Casimir bounds for Cu₁₄ as a 14-site fragment of the body-centred cubic lattice

All 14 sites are Cu²⁺ (s = 1/2). H = Σ J Sᵢ·Sⱼ over 25 bonds (model values, cm⁻¹):
J = 10 on 1–4, 1–5, 2–4, 2–6, 3–4, 3–5, 3–6, 3–7, 4–8, 4–9, 4–10, 4–11, 5–9, 5–11, 6–10, 6–11, 7–11, 8–12, 9–12, 9–13, 10–12, 10–14, 11–12, 11–13, 11–14
Bound E₀, the lowest of its 16,384 energies, by splitting H into solvable pieces.

Bounds are rounded outwards (lower ones down, upper ones up). Gaps, the slack and its shares come from the printed numbers.

If H is a sum of pieces, E₀ is at least the sum of their lowest eigenvalues. S(A) sums the spins on the sites A, so S(A)² = Σ s(s+1) + 2Σ Sᵢ·Sⱼ. Two such spins of sizes a and b, coupled to c (written a ⊗ b → c), have S(A)·S(B) = [c(c+1) − a(a+1) − b(b+1)]/2. Images are under the 12 symmetries generated by (2 8)(3 9)(6 12)(7 13), (1 2)(5 6)(9 10)(13 14) and (1 7)(2 13)(3 5)(4 11)(6 9)(8 14)(10 12).

Minimizing each bond, E₀ ≥ −25×10×(1/2)×(1/2 + 1) = −187.5. That would need S₄·S(1,2,3,8,9,10,11) = −7×0.75 = −5.25, below its minimum −2.25.

A star is a site with some of its neighbours. A linear program shares the couplings among stars:
  5 S₄·S(1,2,3,8,9,10,11) ≥ −5×(1/2)×(7/2 + 1) = −11.25; likewise S₁₁·S(4,5,6,7,12,13,14)
  5 S₃·S(4,5,6,7) ≥ −5×(1/2)×(2 + 1) = −7.5 [6 images]
  5 S₁·S(4,5) ≥ −5×(1/2)×(1 + 1) = −5; likewise S₂·S(4,6), S₇·S(3,11), S₈·S(4,12), S₁₃·S(9,11) and S₁₄·S(10,11)
Pairs in several pieces get their full J: 2×5 = 10 on 1–4, 1–5, 3–4, 3–5, 4–11 (and pairs equivalent by symmetry). So E₀ ≥ −2×11.25 − 6×7.5 − 6×5 = −97.5. Bicliques such as S(3,11)·S(4,5,6,7) gain nothing.

Any state's mean energy bounds E₀ from above. A collinear state with 4, 5, 6, 7, 12, 13, 14 down satisfies every bond and gives −25×2.5 = −62.5. In a coupled state Sᵢ acts as gᵢS(A) (projection theorem), with g = 1 at first. Joining A to B adds the energy K times the product S(A)·S(B), where K = Σ J gᵢgⱼ over the bonds between them:
  Align S(1,3,9,11) to 2: g = 1/4.
  Align S(4,6,7,13,14) to 5/2: g = 1/5.
  Align S(8,10) to 1: g = 1/2.
  S₂ with S(4,6,7,13,14), 1/2 ⊗ 5/2 → 2: product (6 − 0.75 − 8.75)/2 = −1.75, K = 2×10×(1/5) = 4, energy −7; g scales by (0.75 − 1.75)/6 = −1/6 and 7/6.
  S(2,4,6,7,13,14) with S₁₂, 2 ⊗ 1/2 → 5/2: product (8.75 − 6 − 0.75)/2 = 1, K = 0, energy 0; g scales by (6 + 1)/8.75 = 4/5 and 1/5.
  S(1,3,9,11) with S₅, 2 ⊗ 1/2 → 3/2: product (3.75 − 6 − 0.75)/2 = −1.5, K = 4×10×(1/4) = 10, energy −15; g scales by (6 − 1.5)/3.75 = 6/5 and −1/5.
  S(2,4,6,7,12,13,14) with S(8,10), 5/2 ⊗ 1 → 3/2: product (3.75 − 8.75 − 2)/2 = −3.5, K = 4×10×(14/75)×(1/2) + 2×10×(1/5)×(1/2) = 86/15, energy −301/15; g scales by (8.75 − 3.5)/3.75 = 7/5 and −2/5.
  S(1,3,5,9,11) with S(2,4,6,7,8,10,12,13,14), 3/2 ⊗ 3/2 → 0: product (0 − 3.75 − 3.75)/2 = −3.75, K = 11×10×(98/375)×(3/10) + 2×10×(7/25)×(3/10) = 10.304, energy −38.64.
So E₀ ≤ −7 − 15 − 301/15 − 38.64 = −6053/75, with S = 0.

method | certified E₀ | relative gap to −87.277
25 bonds | ≥ −187.500 | 115%
+ 312 stars | ≥ −97.500 | 12%
+ 60 bicliques | ≥ −97.500 | 12%
+ mixtures of S(A)², S(B)², S(A)·S(B) on pairs, ≤ 6 connected sites, stars or bicliques (0.2 s) | ≥ −97.500 | 12%
SDP, ⟨O†O⟩ ≥ 0 for O linear in the spins (15 moments, <0.1 s) | ≥ −187.501 | 115%
SDP, O quadratic (317 moments, 0.4 s) | ≥ −87.730 | 0.52%
collinear | ≤ −62.500 | 28%
coupled | ≤ −80.706 | 7.5%
diagonalization (blocks ≤ 1001, 1 s) | −87.278 to −87.277 | 0

Uncertified ⟨Sᵢ·Sⱼ⟩, averaged over images, in the ground state (coupled state in brackets): −0.331 (−0.309) on 1–4, −0.481 (−0.332) on 1–5, −0.282 (−0.316) on 3–4, −0.313 (−0.339) on 3–5, −0.280 (−0.294) on 4–11. The last split's slack, −87.277 + 97.5 = 10.223, divides among its pieces by how far their means in that state (from unrounded correlations) exceed their minima:
piece | mean | minimum | share with images
5 S₁·S(4,5) | −4.06 | −5 | 55%
5 S₃·S(4,5,6,7) | −6.95 | −7.5 | 32%
5 S₄·S(1,2,3,8,9,10,11) | −10.60 | −11.25 | 13%

Diagonalization finds S = 0 for the ground state. It puts other total spins, led by 1, above −83.698, so at least 3.579 cm⁻¹ higher.